Bounds on ground-state correlations in the pair-hopping model on the sawtooth chain at n = 5/6

Spin-½ electrons move on an infinite one-dimensional lattice with sites A and B in each cell. Each cell's bonds, with the far end's cell offset in brackets, are of two types:
  α (base): A–A(1), with t = 1, W = 1
  β (teeth): A–B, B–A(1), with t = 1.5, W = 2.25
Coordination numbers are 4 for A, and 2 for B.

  H = Σ_bonds [−t T_ij − W P_ij] + Σ_sites U d_i,

with T_ij = Σ_σ (c†_iσ c_jσ + h.c.), n_i = n_i↑ + n_i↓, d_i = n_i↑ n_i↓ and P_ij = c†_i↑ c†_i↓ c_j↓ c_j↑ + h.c. Here U = −2. There are n = 5/6 electrons per site, or 5/3 per cell, and e is the ground-state energy per site. What can be proved about ⟨d(B0)⟩ and ⟨S(A0)·S(A1)⟩, with S_i the spin at i, and about other local means, in any ground state averaged over the translations and point symmetries of H? Sites are named by position, so B1 is site B of cell 1.

Bounds and proved ranges are rounded outwards (lower ends down, upper ends up). Percentages and ratios come from the printed numbers.

Averaging also over spin rotations changes none of the means bounded here. The state's expectation values (moments) have the given density, and obey four more kinds of constraint. Minimizing and maximizing a mean over all symmetric moments that do so is a semidefinite program, whose dual certifies the range.

Positivity: ⟨O†O⟩ ≥ 0 for every O on one bond, and for all linear combinations of the following. Operators are taken from windows: those of radius 0 to 3, counted in bonds, around the site B0 hold 1, 3, 7 and 11 sites. The largest supplies c_i; b_i. That of radius 1 supplies S_i; {n_i, n_i²}; c_i c_i; c†_i c_j; c_i c_j; ñ_i c_j; S_i c_j; c†_i c_j c_j; S_i S_j; c†_i c_j c_k; S_i b_j; ñ_i ñ_j c_k. Here a pair i, j is a bond; a triple i, j, k is any three connected sites; ñ_i = n_i − 1; b_iσ = (2n_i,−σ − 1)c_iσ. Adjoints and all spin components are included. Positivity is also imposed for all O on the sites A0 B0 A1, B0 A1 B1, A0 A1 B1 and A0 A1 A2. These involve 472 moments and give e ≥ −3.557.

Energy: a ground state lies below every trial state. Uncorrelated sites, filled at random so as to minimize just the on-site terms, have energy −5/6. A BCS state (on-site pair amplitudes up to 0.36) gives e ≤ −3.064. Matrix-product states of bond dimension 16 and 40 give e ≤ −3.302 and −3.307. So the moments' energy is held below −3.307.

Stationarity: ⟨[H, O]⟩ = 0 for every number-conserving O. A search among O of low degree gave seven independent equations with no new moments, raising the bound to −3.550. An example follows. We write X_ij = Σ_σ (c†_iσ c_jσ + h.c.) n_i,−σ and R_kij = c†_k↑ c†_k↓ (c_i↓ c_j↑ + c_j↓ c_i↑) + h.c.
O = Σ_σ c†_iσ c_jσ − h.c., with i = B1, j = A1, gives after merging equivalent terms
  −3⟨n(A1)⟩ + 3⟨n(B1)⟩ + ⟨T(A1,B1)⟩ − 0.25⟨X(A1,B1)⟩ + 0.25⟨X(B1,A1)⟩ − 1.5⟨T(A1,A2)⟩ + ⟨T(A0,B1)⟩ + 1.5⟨T(B0,B1)⟩ − 1.25⟨R(A1,B1,A2)⟩ + ⟨R(A0,A1,B1)⟩ + 2.25⟨R(B0,A1,B1)⟩ = 0.
From the best trial state's unrounded means these terms are about −2.52, 2.48, 0.89, −0.10, 0.10, −0.66, −0.10, 0.04, −0.20, −0.01 and 0.08, which cancel to two decimals. Without stationarity, the moments found at the lowest and highest ⟨d(B0)⟩ make it −1.68 and 1.89.

Stability: the state is a ground state of H − μN for some chemical potential μ, so ⟨O†[H − μN, O]⟩ ≥ 0. This is imposed for linear combinations of one-site operators from the window of radius 1. Since μ is unknown, they have to conserve N. For Hermitian O it is the sum rule ⟨[O, [H, O]]⟩ ≥ 0:
  O = n(B0) gives 3⟨T(A0,B0)⟩ + 18⟨P(A0,B0)⟩ ≥ 0;
  O = d(B0) gives 4.5⟨P(A0,B0)⟩ + 3⟨X(B0,A0)⟩ ≥ 0;
  O = Sᶻ(B0) gives 0.75⟨T(A0,B0)⟩ ≥ 0.

The table has the proved ranges as constraints are added, and then as some are weakened again.
constraints | ⟨d(B0)⟩ | ⟨S(A0)·S(A1)⟩ | seconds
single bonds and energy | 0.000 to 0.690 | −0.617 to 0.174 | <0.1
positivity and energy | 0.149 to 0.503 | −0.130 to 0.036 | 2
+ stationarity | 0.208 to 0.406 | −0.113 to 0.027 | 2
+ stability | 0.208 to 0.406 | −0.113 to 0.027 | 2
all four, with the mean-field ceiling −3.064 | 0.150 to 0.451 | −0.164 to 0.052 | 1
no energy ceiling | 0.000 to 0.587 | −0.465 to 0.250 | 2
no energy ceiling and no stability | 0.000 to 0.597 | −0.470 to 0.250 | 1
For ⟨d(B0)⟩, stationarity narrows the range by 44%. With no ceiling it is 3.0 times as wide. For ⟨S(A0)·S(A1)⟩, stationarity narrows the range by 16%. With no ceiling it is 5.1 times as wide.

With all constraints, the proved ranges are these, beside uncertified values.
mean | bonds apart | proved range | best trial state | mean field
⟨n(B0)⟩ | 0 | 0.616 to 0.961 | 0.826 | 0.824
⟨n(A0)⟩ | 0 | 0.705 to 1.050 | 0.841 | 0.843
⟨d(B0)⟩ | 0 | 0.208 to 0.406 | 0.325 | 0.296
⟨d(A0)⟩ | 0 | 0.231 to 0.441 | 0.314 | 0.282
⟨T(A0,B0)⟩ | 1 | 0.629 to 1.079 | 0.891 | 0.919
⟨T(A0,A1)⟩ | 1 | 0.117 to 0.715 | 0.439 | 0.477
⟨S(A0)·S(A1)⟩ | 1 | −0.113 to 0.027 | −0.018 | −0.023
⟨S(A0)·S(B0)⟩ | 1 | −0.109 to −0.028 | −0.059 | −0.079
⟨n(A0) n(A1)⟩ | 1 | 0.199 to 1.154 | 0.649 | 0.684
⟨n(A0) n(B0)⟩ | 1 | 0.193 to 0.551 | 0.415 | 0.589
⟨P(A0,B0)⟩ | 1 | 0.357 to 0.555 | 0.437 | 0.334
⟨P(A0,A1)⟩ | 1 | 0.090 to 0.556 | 0.259 | 0.236

The sign of the spin correlation is antiferromagnetic for ⟨S(A0)·S(B0)⟩, and left open for ⟨S(A0)·S(A1)⟩. The ranges exclude the mean-field value of ⟨n(A0) n(B0)⟩ and ⟨P(A0,B0)⟩. The energy itself is known to 9.8% of the 2.474 gained over the uncorrelated sites: −3.550 ≤ e ≤ −3.307.